Searching for the best lower bound from a fixed number of operators: one N–S π bond and two lone pairs of the molecule CON=S

The molecule CH₃NOS (SMILES CON=S). Its heavy atoms lie in the xy plane. Bond lengths in Å: N–S 1.55. We keep 6 electrons in 4 delocalized RHF/6-31G orbitals, named by their main parts, and freeze the other 34. Filled in the mean field: 1 = pz(O) + πz(N–S), 2 = pz(O) − πz(N–S), 3 = p(S). Empty: 4 = πz*(N–S).

Let a_p and b_p remove an up and a down electron from orbital p, and E_pq = a_p†a_q + b_p†b_q. Then H = Σ h_pq E_pq + ½ Σ (pq|rs) (E_pq E_rs − δ_qr E_ps) is defined by these rounded integrals, with h_pq = h_qp and (pq|rs) = (qp|rs) = (rs|pq). Any others are set to zero. That can drop small repulsion integrals. With that and the rounding, this H is only a model of the active space. Energies are in millihartree.
h11 = −2314, h22 = −2104, h33 = −2041, h44 = −1949, h12 = 1, h14 = −21, h24 = 44
(11|11) = 559, (11|22) = 365, (11|33) = 240, (11|44) = 400, (22|22) = 375, (22|33) = 348, (22|44) = 381, (33|33) = 473, (33|44) = 331, (44|44) = 485
(12|12) = 109, (13|13) = 2, (14|14) = 88, (23|23) = 16, (24|24) = 112, (34|34) = 10
(11|12) = 115, (11|14) = −25, (11|24) = −125, (22|12) = −5, (22|14) = −2, (22|24) = 2, (33|12) = −58, (33|24) = 73, (44|12) = −41, (44|14) = 80, (44|24) = −65
(12|14) = −70, (12|24) = −44, (13|23) = −5, (13|34) = −4, (14|24) = −33, (23|34) = 12

E₀ is the lowest energy of this finite-basis H for N↑ = 3 up and N↓ = 3 down electrons. Write u_p = a_p†a_p and d_p = b_p†b_p for the occupations. ⟨H⟩ is linear in the moments, the expectation values of normal-ordered products, which make up the reduced density matrices (RDMs). As H is real, we can take the state to be real, so that a product and its adjoint have the same moment. We also average every state over exchanging up and down, so that ⟨d1⟩ = ⟨u1⟩ and so on. Minimizing ⟨H⟩ over all values of the moments that meet a chosen set of necessary conditions is a semidefinite program, and gives a lower bound (the variational 2-RDM method, or bootstrap).

The N-representability conditions that we impose are:
- Sum rules: ⟨(N↑ − 3)X⟩ = ⟨(N↓ − 3)X⟩ = 0, where X is 1, a_p†a_q or b_p†b_q.
- Box bounds: a product of occupations has a moment between 0 and 1, and any other moment is within ±0.5.
- ⟨A†A⟩ ≥ 0 for each single operator A that is a product of one or two creators or annihilators.
- The square O†O has ⟨O†O⟩ ≥ 0 for every real combination O of the operators in a chosen basis, so that their moment matrix ⟨A†B⟩ is positive semidefinite. It has a block for each way of changing N↑ and N↓, up to exchanging them: a†a (with b†b and 1), a†b, aa, ba, a†a†, a†b†, a and a†. Complete blocks give the P (pair), Q (hole pair) and G (particle–hole) conditions. With only two holes, Q alone would already be exact.

This H is small enough to diagonalize, so we do that first. To make a trial state, we take the main kets of the exact lowest state, and optimize and round their amplitudes. This trial state, which we don't normalize, gives an upper bound. In its kets, pq creates the singlet pair a_p†b_q† + a_q†b_p†, and pp creates a_p†b_p†.
ψ = 100|11 22 33⟩ − 20|11 33 44⟩ − 8|22 33 44⟩ − 7|12 33 44⟩ − 5|11 24 33⟩
Its energy is U ≈ −7986.736, and its correlation energy, counted from its first ket, is 34. The orbitals hold 1.98, 1.91, 2.00 and 0.11 electrons. By the gap we mean U minus the lower bound, and by a gain or loss a rise or fall of the lower bound. We also solve with complete blocks beforehand, and use that bound and E₀ to judge our progress and decide when to stop.

We start with these operators in the basis:
Complete blocks: a†a, aa
The bound is then −8004.61.

We may add 8 operators, and want the smallest gap. We first choose them greedily. At each step we look for single operators or small groups that would rule out the current minimizer, and shortlist them, mainly by cheap estimates that use ψ. We try each candidate by solving again, and keep the one that raises the bound most per operator. Those that we show or work through are picked afterwards: the winner, and a sample that favours large gains and violations. Choices are made before rounding, and ties or very near ties are broken arbitrarily. Gains, losses and computed bounds follow from the rounded gaps, so a very small gain or loss shows as zero. Moments, matrix entries, weights and other diagnostics are each rounded from unrounded values, so they can disagree in the last digits, or show as zero when small. Numbers are computed in floating point unless they are called proved. Proved bounds are rounded outwards, and the windows between them come from the printed numbers, as do percentages. By the minimizer we mean the optimal moments, taken near their analytic centre if they aren't unique.

The dual solution is a certificate: it writes ⟨H⟩ as the bound plus nonnegative terms, such as weighted squares. A term's slack is its value in ψ, so the slacks add up to the gap and show where the bound, or ψ, falls short. In a tight certificate, an operator's square can therefore have a large weight only if the operator nearly annihilates ψ. A certificate's split into squares isn't unique, so squares that we quote in different places can come from different splits.

Step 1. The gap is 17.87. We try 22 candidates, and show 12.
Terms with most slack, taking at most one from each block: the square of u1 + d1 − 0.61 a2†a4 − 2.61 + … with weight 188 has 8.7.
(a) The minimizer has ⟨u2d2⟩ = 0.84 (0.95 in ψ) and ⟨a1†b1†b2a2⟩ = −0.03 (0.02 in ψ; coefficient 218 in ⟨H⟩). For A = a2†b2†, B = a1†b1† and C = a4†b4†,
⟨A†A⟩ = 1 − 2⟨u2⟩ + ⟨u2d2⟩ = 0
⟨A†B⟩ = ⟨a1†b1†b2a2⟩ = −0.03, ⟨B†B⟩ = 1 − 2⟨u1⟩ + ⟨u1d1⟩ = 0
⟨A†C⟩ = ⟨a2†b2†b4a4⟩ = −0.25, ⟨B†C⟩ = ⟨a1†b1†b4a4⟩ = −0.15, ⟨C†C⟩ = 1 − 2⟨u4⟩ + ⟨u4d4⟩ = 0.77
So O = A + 0.7B + 0.4C has ⟨O†O⟩ = −0.20, against 0.020 in ψ.
Adding a1†b1†, a2†b2† and a4†b4† gains 8.61.
(b) The minimizer has ⟨u2d4⟩ = 0.11 (0.01 in ψ), ⟨a2†b2†b4a4⟩ = −0.25 (−0.19 in ψ; coefficient 224 in ⟨H⟩), ⟨u2⟩ = 0.92 and ⟨u4⟩ = 0.11. For O = a2†b4 − 0.3 a4†b2,
⟨O†O⟩ = [⟨u4⟩ − ⟨u2d4⟩] + 0.09[⟨u2⟩ − ⟨u2d4⟩] + 0.6⟨a2†b2†b4a4⟩ = 0.000 + 0.073 − 0.150 = −0.077, against 0.014 in ψ.
Adding a2†b4 and a4†b2 gains 4.31.
(c) The minimizer has ⟨u4d4⟩ = 0 (0.05 in ψ) and ⟨u2d2⟩ = 0.84. For O = b4a4 + 0.3 b2a2,
⟨O†O⟩ = ⟨u4d4⟩ + 0.09⟨u2d2⟩ + 0.6⟨a2†b2†b4a4⟩ = 0.000 + 0.076 − 0.150 = −0.074, against 0.025 in ψ.
Adding b2a2 and b4a4 gains 2.58.
Gains from other candidates: a1†b4 and a2†b4 → 0.52; b1a1, b2a2 and b4a4 → 4.39; a1†a3† and a2†a3† → 0.38; a1†b1†, a1†b2† and a2†b2† → 3.17; a1†b1†, a2†b1† and a2†b2† → 3.17; a1†b1† and a2†b2† → 0.44; a1†b1† and a4†b4† → 2.60; a2†b2†, a3†b3† and a4†b4† → 5.73; a2†b2† and a4†b4† → 4.86.
We keep a1†b1†, a2†b2† and a4†b4†. To see why a2†b2† and a4†b4† go together, note that a2†b2†|11 33 44⟩ = a4†b4†|11 22 33⟩. These kets have amplitudes −20 and 100 in ψ, so they cancel in a2†b2† + 0.2 a4†b4†. Its square averages to 0 in ψ, against 0.038 for a2†b2† alone. The new certificate has a4†b4† in the square of a2†b2† + 0.83 a1†b1† + 0.34 a4†b4†, with weight 103, and its cross terms with a4†b4† supply 70 of the coefficient 224 of ⟨a2†b2†b4a4⟩ in ⟨H⟩.

Step 2. The gap is 9.26. We try 22 candidates, and show 8.
(a) The minimizer has ⟨u1d2⟩ = 0.903 (0.95 in ψ), ⟨d1a1†a2⟩ = −0.007 (0.013 in ψ; coefficient 460 in ⟨H⟩), ⟨u1⟩ = 0.972, ⟨u2⟩ = 0.931, ⟨u1d1⟩ = 0.959 and ⟨a1†a2⟩ = 0.011. For O = a1†b2† + 0.7 a1†b1†,
⟨O†O⟩ = [1 − ⟨u1⟩ − ⟨u2⟩ + ⟨u1d2⟩] + 0.49[1 − 2⟨u1⟩ + ⟨u1d1⟩] + 1.4[⟨d1a1†a2⟩ − ⟨a1†a2⟩] = 0.0000 + 0.0074 − 0.0252 = −0.0178, against 0.0002 in ψ.
Adding a1†b2† gains 2.73.
(b) The minimizer has ⟨u1a2†a4⟩ = −0.008 (−0.038 in ψ; coefficient −220 in ⟨H⟩) and ⟨u4⟩ = 0.10 (0.06 in ψ). For A = a1†a2† and B = a1†a4†,
⟨A†A⟩ = 1 − ⟨u1⟩ − ⟨u2⟩ + ⟨u1u2⟩ = 0
⟨A†B⟩ = −⟨a2†a4⟩ + ⟨u1a2†a4⟩ = 0.0012, ⟨B†B⟩ = 1 − ⟨u1⟩ − ⟨u4⟩ + ⟨u1u4⟩ = 0
So O = A − B has ⟨O†O⟩ = −0.0024, against 0 in ψ.
Adding a1†a2† and a1†a4† gains 0.09.
(c) The minimizer has ⟨u2d4⟩ = 0.055 (0.01 in ψ), ⟨u1d4⟩ = 0.088 (0.04 in ψ), ⟨u4⟩ = 0.102, ⟨d4a1†a2⟩ = 0.025, ⟨a1†b2†b4a4⟩ = 0.045 and ⟨a2†b2†b4a4⟩ = −0.201. For O = a2†b4 + 0.7 a1†b4 − 0.2 a4†b2,
⟨O†O⟩ = [⟨u4⟩ − ⟨u2d4⟩] + 0.49[⟨u4⟩ − ⟨u1d4⟩] + 0.04[⟨u2⟩ − ⟨u2d4⟩] − 1.4⟨d4a1†a2⟩ + 0.4⟨a2†b2†b4a4⟩ + 0.28⟨a1†b2†b4a4⟩ = 0.0470 + 0.0069 + 0.0350 − 0.0350 − 0.0804 + 0.0126 = −0.0139, against 0.0024 in ψ.
Adding a1†b4, a2†b4 and a4†b2 gains 0.54.
Gains from other candidates: a3†b4 and a4†b3 → 0.25; a1†a3†, a2†a3† and a3†a4† → 0.16; a2†b4† → 1.63; a3†b3† → 0.66; a4†b2† → 1.63.
We keep a1†b2†, which puts a pair into pz(O) + πz(N–S) and pz(O) − πz(N–S). Since a1†b2† puts an electron into the nearly full pz(O) + πz(N–S), it nearly annihilates ψ, and its square averages to only 0.0046 there. The new certificate has a1†b2† in the square of a1†b2† + 0.83 a1†b1† + 0.03 a4†b4† + …, with weight 202, and its cross terms with a1†b2† supply 333 of the coefficient 460 of ⟨d1a1†a2⟩ in ⟨H⟩.

Step 3. The gap is 6.53. We try 22 candidates, and show 8.
Terms with most slack: the square of u1 + d1 − 0.7 a2†a4 − 2.83 + … with weight 136 has 3.4.
(a) The minimizer has ⟨u4⟩ = 0.10 (0.06 in ψ) and ⟨u1u2⟩ = 0.91 (0.94 in ψ). For A = a1†a2† and B = a2†a4†,
⟨A†A⟩ = 1 − ⟨u1⟩ − ⟨u2⟩ + ⟨u1u2⟩ = 0
⟨A†B⟩ = ⟨a1†a4⟩ − ⟨u2a1†a4⟩ = −0.0008, ⟨B†B⟩ = 1 − ⟨u2⟩ − ⟨u4⟩ + ⟨u2u4⟩ = 0
So O = A + B has ⟨O†O⟩ = −0.0016, against 0 in ψ.
Adding a1†a2† and a2†a4† gains 0.04.
(b) The minimizer has ⟨u1d2⟩ = 0.91 (0.95 in ψ) and ⟨u4⟩ = 0.10 (0.06 in ψ). For A = a1†b2†, B = a2†b4† and C = a1†b1†,
⟨A†A⟩ = 1 − ⟨u1⟩ − ⟨u2⟩ + ⟨u1d2⟩ = 0.005
⟨A†B⟩ = ⟨a1†b2†b4a2⟩ = 0.017, ⟨B†B⟩ = 1 − ⟨u2⟩ − ⟨u4⟩ + ⟨u2d4⟩ = 0.018
⟨A†C⟩ = −⟨a1†a2⟩ + ⟨d1a1†a2⟩ = −0.008, ⟨B†C⟩ = ⟨a1†b1†b4a2⟩ = 0.016, ⟨C†C⟩ = 1 − 2⟨u1⟩ + ⟨u1d1⟩ = 0.013
So O = A − 0.9B + 0.8C has ⟨O†O⟩ = −0.039, against 0.0014 in ψ.
Adding a2†b4† gains 3.06.
(c) The minimizer has ⟨a3†b3†b4a4⟩ = −0.071 (0.00 in ψ; coefficient 20 in ⟨H⟩), ⟨a2†b2†b3a3⟩ = −0.019 (0.000 in ψ; coefficient 32 in ⟨H⟩), ⟨u2d2⟩ = 0.909 (0.95 in ψ), ⟨u2⟩ = 0.932, ⟨u3⟩ = 0.994, ⟨u4⟩ = 0.10, ⟨u3d3⟩ = 0.988, ⟨u4d4⟩ = 0.07 and ⟨a2†b2†b4a4⟩ = −0.196. For O = a3†b3† + 0.9 a2†b2† + 0.3 a4†b4†,
⟨O†O⟩ = [1 − 2⟨u3⟩ + ⟨u3d3⟩] + 0.81[1 − 2⟨u2⟩ + ⟨u2d2⟩] + 0.09[1 − 2⟨u4⟩ + ⟨u4d4⟩] + 1.8⟨a2†b2†b3a3⟩ + 0.6⟨a3†b3†b4a4⟩ + 0.54⟨a2†b2†b4a4⟩ = 0.000 + 0.036 + 0.078 − 0.034 − 0.043 − 0.106 = −0.069, against 0.014 in ψ.
Adding a3†b3† gains 0.66.
Gains from other candidates: a2†b2, a2†b4 and a4†b2 → 0.03; a3†b4 and a4†b3 → 0.31; a1†a2† and a1†a4† → 0.08; a1†a3†, a2†a3† and a3†a4† → 0.22; a1†b4† → 0.97.
We keep a2†b4†, which puts a pair into pz(O) − πz(N–S) and πz*(N–S). Since a2†b4† puts an electron into the nearly full pz(O) − πz(N–S), it nearly annihilates ψ, and its square averages to only 0.0024 there. The new certificate has a2†b4† in the square of a2†b4† + 0.82 a2†b2† − 0.68 a1†b1† − 0.57 a1†b2† + …, with weight 134, and its cross terms with a2†b4† supply −182 of the coefficient −280 of ⟨a1†b1†b4a2⟩ in ⟨H⟩.

Step 4. The gap is 3.47. We try 18 candidates, and show 9.
Terms with most slack: the square of a1†a2 + b1†b2 + 0.95 u1 − 3.2 + … with weight 87 has 1.2.
(a) The minimizer has ⟨u1d2⟩ = 0.936 (0.949 in ψ), ⟨a1†b2†b1a2⟩ = −0.007 (0.005 in ψ; coefficient 218 in ⟨H⟩), ⟨u1⟩ = 0.980, ⟨u2⟩ = 0.951, ⟨u4⟩ = 0.08, ⟨u4d4⟩ = 0.06 and ⟨a1†b2†b4a4⟩ = 0.066. For O = a1†b2† + a2†b1† − 0.1 a4†b4†,
⟨O†O⟩ = 2[1 − ⟨u1⟩ − ⟨u2⟩ + ⟨u1d2⟩] + 0.01[1 − 2⟨u4⟩ + ⟨u4d4⟩] + 2⟨a1†b2†b1a2⟩ − 0.4⟨a1†b2†b4a4⟩ = 0.010 + 0.009 − 0.014 − 0.026 = −0.021, against 0.0015 in ψ.
Adding a2†b1† gains 1.64.
(b) The minimizer has ⟨u3d4⟩ = 0.078 (0.055 in ψ), ⟨a3†b3†b4a4⟩ = −0.086 (0.00 in ψ; coefficient 20 in ⟨H⟩), ⟨u3⟩ = 0.99 and ⟨u4⟩ = 0.078. For O = a3†b4 − 0.1 a4†b3,
⟨O†O⟩ = [⟨u4⟩ − ⟨u3d4⟩] + 0.01[⟨u3⟩ − ⟨u3d4⟩] + 0.2⟨a3†b3†b4a4⟩ = 0.0000 + 0.0091 − 0.0172 = −0.0081, against 0.0094 in ψ.
Adding a3†b4 and a4†b3 gains 0.26.
(c) The minimizer has ⟨a2†b2†b3a3⟩ = −0.020 (0.000 in ψ; coefficient 32 in ⟨H⟩), ⟨u3d3⟩ = 0.982 (1.000 in ψ), ⟨u3⟩ = 0.991, ⟨u2d2⟩ = 0.939 and ⟨a2†b2†b4a4⟩ = −0.18. For O = a3†b3† + 0.8 a2†b2† + 0.2 a4†b4†,
⟨O†O⟩ = [1 − 2⟨u3⟩ + ⟨u3d3⟩] + 0.64[1 − 2⟨u2⟩ + ⟨u2d2⟩] + 0.04[1 − 2⟨u4⟩ + ⟨u4d4⟩] + 1.6⟨a2†b2†b3a3⟩ + 0.4⟨a3†b3†b4a4⟩ + 0.32⟨a2†b2†b4a4⟩ = 0.000 + 0.024 + 0.036 − 0.032 − 0.034 − 0.058 = −0.064, against 0.0015 in ψ.
Adding a3†b3† gains 1.42.
Gains from other candidates: a1†b1, a2†b1 and a2†b2 → 0.08; a3†b2 and a3†b4 → 0.10; a1†a2† and a1†a4† → 0.61; a1†b4† → 1.40; a4†b1† → 0.66; a4†b2† → 0.25.
We keep a2†b1†, which puts a pair into pz(O) + πz(N–S) and pz(O) − πz(N–S). The new certificate has a2†b1† in the square of a1†b1† + 0.8 a2†b1† + 0.61 a1†b2† − 0.44 a2†b4† + …, with weight 252, and its cross terms with a2†b1† supply 406 of the coefficient 460 of ⟨d1a1†a2⟩ in ⟨H⟩.

Step 5. The gap is 1.826. We try 15 candidates, and show 5.
Terms with most slack: the square of a3†a4 + b3†b4 + 0.63 a3†a2 + 0.63 b3†b2 + … with weight 36 has 0.67.
(a) The minimizer has ⟨d1a2†a4⟩ = −0.026 (−0.038 in ψ; coefficient −500 in ⟨H⟩) and ⟨u4⟩ = 0.066 (0.055 in ψ). For A = a1†b4†, B = a1†b2† and C = a2†b2†,
⟨A†A⟩ = 1 − ⟨u1⟩ − ⟨u4⟩ + ⟨u1d4⟩ = 0.0001
⟨A†B⟩ = −⟨a2†a4⟩ + ⟨d1a2†a4⟩ = 0.0019, ⟨B†B⟩ = 1 − ⟨u1⟩ − ⟨u2⟩ + ⟨u1d2⟩ = 0.005
⟨A†C⟩ = ⟨a1†b4†b2a2⟩ = 0.0055, ⟨B†C⟩ = −⟨a1†a2⟩ + ⟨d2a1†a2⟩ = −0.012, ⟨C†C⟩ = 1 − 2⟨u2⟩ + ⟨u2d2⟩ = 0.038
So O = A − 0.8B − 0.4C has ⟨O†O⟩ = −0.0057, against 0.00054 in ψ.
Adding a1†b4† gains 0.455.
(b) The minimizer has ⟨a3†b3†b4a4⟩ = −0.075 (0.00 in ψ; coefficient 20 in ⟨H⟩), ⟨u3d4⟩ = 0.0659 (0.055 in ψ), ⟨u3⟩ = 0.99 and ⟨u4⟩ = 0.0659. For O = a3†b4 − 0.1 a4†b3,
⟨O†O⟩ = [⟨u4⟩ − ⟨u3d4⟩] + 0.01[⟨u3⟩ − ⟨u3d4⟩] + 0.2⟨a3†b3†b4a4⟩ = 0.0000 + 0.0092 − 0.0150 = −0.0058, against 0.0094 in ψ.
Adding a3†b4 and a4†b3 gains 0.396.
(c) The minimizer has ⟨a2†b2†b3a3⟩ = −0.016 (0.000 in ψ; coefficient 32 in ⟨H⟩), ⟨u3d3⟩ = 0.988 (1.000 in ψ), ⟨u2⟩ = 0.953, ⟨u3⟩ = 0.994, ⟨u2d2⟩ = 0.945, ⟨u4d4⟩ = 0.06 and ⟨a2†b2†b4a4⟩ = −0.18. For O = a3†b3† + 0.9 a2†b2† + 0.2 a4†b4†,
⟨O†O⟩ = [1 − 2⟨u3⟩ + ⟨u3d3⟩] + 0.81[1 − 2⟨u2⟩ + ⟨u2d2⟩] + 0.04[1 − 2⟨u4⟩ + ⟨u4d4⟩] + 1.8⟨a2†b2†b3a3⟩ + 0.4⟨a3†b3†b4a4⟩ + 0.36⟨a2†b2†b4a4⟩ = 0.000 + 0.032 + 0.037 − 0.029 − 0.030 − 0.065 = −0.055, against 0.0004 in ψ.
Adding a3†b3† gains 1.055.
Gains from other candidates: a3†b2 and a3†b4 → 0.132; a4†b1† → 0.430.
We keep a3†b3†, which puts a pair into p(S).

With 7 operators added, the bound is −7987.507 and the gap is 0.771. We stop here, because the gap is already small enough. From now on we allow only 7 operators, instead of 8.

Later choices can make earlier ones redundant, so we next try swaps. We take out each of the added operators in turn, try up to 20 likely others in its place, and list the best of them. For up to seven rounds we make the best swap, unless it gains very little. After the first round, a table may show only the best swap and a random sample of the others.

Swap 1. The gap is 0.771.
Terms with most slack: the square of a1†a4 + b1†b4 − 0.59 u1 + 1.95 + … with weight 113 has 0.47; the square of a3†b3† + 0.39 a2†b2† + 0.34 a1†b1† + 0.23 a2†b4† + … with weight 169 has 0.11.
take out | gap without it | put in | gap then
a1†b1† | 9.81 | a1†b4† | 8.96
a1†b2† | 2.616 | a1†b4† | 0.531
a2†b1† | 2.052 | a1†b4† | 0.747
a2†b2† | 12.11 | a4†b1† | 11.34
a2†b4† | 3.36 | a4†b2† | 0.771
a3†b3† | 1.826 | a1†b4† | 1.371
a4†b4† | 10.92 | a1†b4† | 9.90
Without a1†b2†, the minimizer has ⟨u4⟩ = 0.075 (0.055 in ψ) and ⟨a1†a2⟩ = 0.012 (0.018 in ψ; coefficient 4 in ⟨H⟩). For A = a1†b4†, B = a2†b4† and C = a2†b2†,
⟨A†A⟩ = 1 − ⟨u1⟩ − ⟨u4⟩ + ⟨u1d4⟩ = 0.002
⟨A†B⟩ = −⟨a1†a2⟩ + ⟨d4a1†a2⟩ = 0.008, ⟨B†B⟩ = 1 − ⟨u2⟩ − ⟨u4⟩ + ⟨u2d4⟩ = 0.009
⟨A†C⟩ = ⟨a1†b4†b2a2⟩ = 0.008, ⟨B†C⟩ = −⟨a2†a4⟩ + ⟨d2a2†a4⟩ = −0.012, ⟨C†C⟩ = 1 − 2⟨u2⟩ + ⟨u2d2⟩ = 0.04
So O = A − 0.8B − 0.4C has ⟨O†O⟩ = −0.013, against 0.0015 in ψ.
We swap a1†b2† for a1†b4†.

Swap 2. The gap is 0.531.
Slack in each block or other part of the certificate, leaving out any that rounds to zero: a†a 0.34, a†b† 0.19.
Terms with most slack: the square of a1†b1† − 0.99 a3†b3† − 0.8 a1†b4† + 0.53 a2†b2† + … with weight 192 has 0.19; the square of a2†a4 + b2†b4 − 0.92 u1 + 2.35 + … with weight 91 has 0.16.
take out | gap without it | put in | gap then
a1†b1† | 9.12 | a1†b2† | 8.96
a1†b4† | 2.616 | a4†b1† | 0.698
a2†b1† | 5.76 | a1†b2† | 0.747
a2†b2† | 11.96 | a1†b2† | 11.44
a2†b4† | 5.15 | a4†b2† | 1.392
a3†b3† | 1.873 | a1†b2† | 1.371
a4†b4† | 13.15 | a1†b2† | 9.90
These swaps would gain very little, if anything, so we stop.

A greedy search favours the blocks that it has already opened. So for each block that lacks more than 4 operators at the start, we also try filling it first, and using the others only once it stops gaining. In both stages we undo any last steps that gain little per operator. These are the operators picked, with the gap after each:
Block a†b first: a2†b4 and a4†b2 → 13.56; a1†b4 and a4†b1 → 11.69; a4†b4 → 10.93; a1†a3† and a2†a3† → 10.20.
Block ba first: b1a1, b2a2 and b4a4 → 13.48; b3a3 → 12.70; b4a2 → 12.25; b4a1 → 11.97.
Block a†a† first: a1†a2† and a1†a4† → 17.25; a1†b1†, a2†b2† and a4†b4† → 9.17; a1†b2† and a2†b4† → 2.858.
Block a†b† first: we end with the same operators as the greedy search.
We also try a beam search, with a tighter shortlist. It extends each basis by only its most promising candidates, and keeps the best four such bases of each size, counting those with equal gaps as one. It picks these, with the gap after each: a1†b1†, a2†b2† and a4†b4† → 9.26; a1†b2† → 6.53; a4†b2† → 3.88; a4†b1† → 1.873; a3†b3† → 0.531.

We can also work downwards, by completing blocks and then repeatedly dropping the new operators that the certificate needs least, until few enough are left:
blocks completed | new operators | gap with them all | left after pruning | gap
a†b† | 16 | 0.379 | a1†b1†, a2†b1†, a2†b2†, a2†b4†, a3†b3†, a4†b1†, a4†b4† | 0.698
all | 62 | 0.379 | a1†b1†, a2†b1†, a2†b2†, a2†b4†, a3†b3†, a4†b1†, a4†b4† | 0.698
We also try completing block a†b or block ba, but even that doesn't beat the greedy choice, so we don't prune them.

The best choice that we kept is a1†b1†, a1†b4†, a2†b1†, a2†b2†, a2†b4†, a3†b3† and a4†b4†, with a gap of 0.531 against the greedy 0.771. It has 6 operators in common with the greedy choice.

Completing every block, which gives all of P, Q and G, would leave a gap of 0.379. Adding the T1 and T2 conditions as well, ⟨O†O + OO†⟩ ≥ 0 for every cubic O, would leave 0.379.

The sum-of-squares certificate for the conditions that we chose, rounded to rational numbers and verified in exact arithmetic, proves E₀ ≥ −7987.268. These are some of its main squares:
weight | operator | slack
540 | a1†b1† + 0.66 a2†b1† − 0.57 a1†b4† + 0.35 a2†b2† + … | 0.07
296 | u1 + 0.74 u4 − 0.61 b2†b4 − 1.31 + … | 0.06
294 | a2†b1† + 0.32 a1†b4† − 0.27 a2†b2† − 0.22 a2†b4† + … | 0.01
292 | d1 + 0.73 d4 − 0.65 a2†a4 − 1.48 + … | 0.08
107 | a1†b4† − 0.92 a2†b2† − 0.55 a2†b4† − 0.15 a4†b4† | 0.01
85 | b1†b4 + 0.94 a1†a4 + 0.32 b1†b2 − 0.45 + … | 0.12
The operator a2†b1† + 0.4 a2†b2† puts an electron into the combination of orbitals φ1 + 0.4φ2 (where φ_p is orbital p), which already holds 1.00 down electrons. So its square averages to only 0.000094 in ψ, against 0.0046 for a2†b1† alone.

With the trial state, we have proved −7987.268 ≤ E₀ ≤ −7986.736, a window of 0.532, or 1.6% of ψ's correlation energy. Our earlier diagonalization gave E₀ ≈ −7987.115, so the lower bound is off by 0.153 and the upper by 0.379.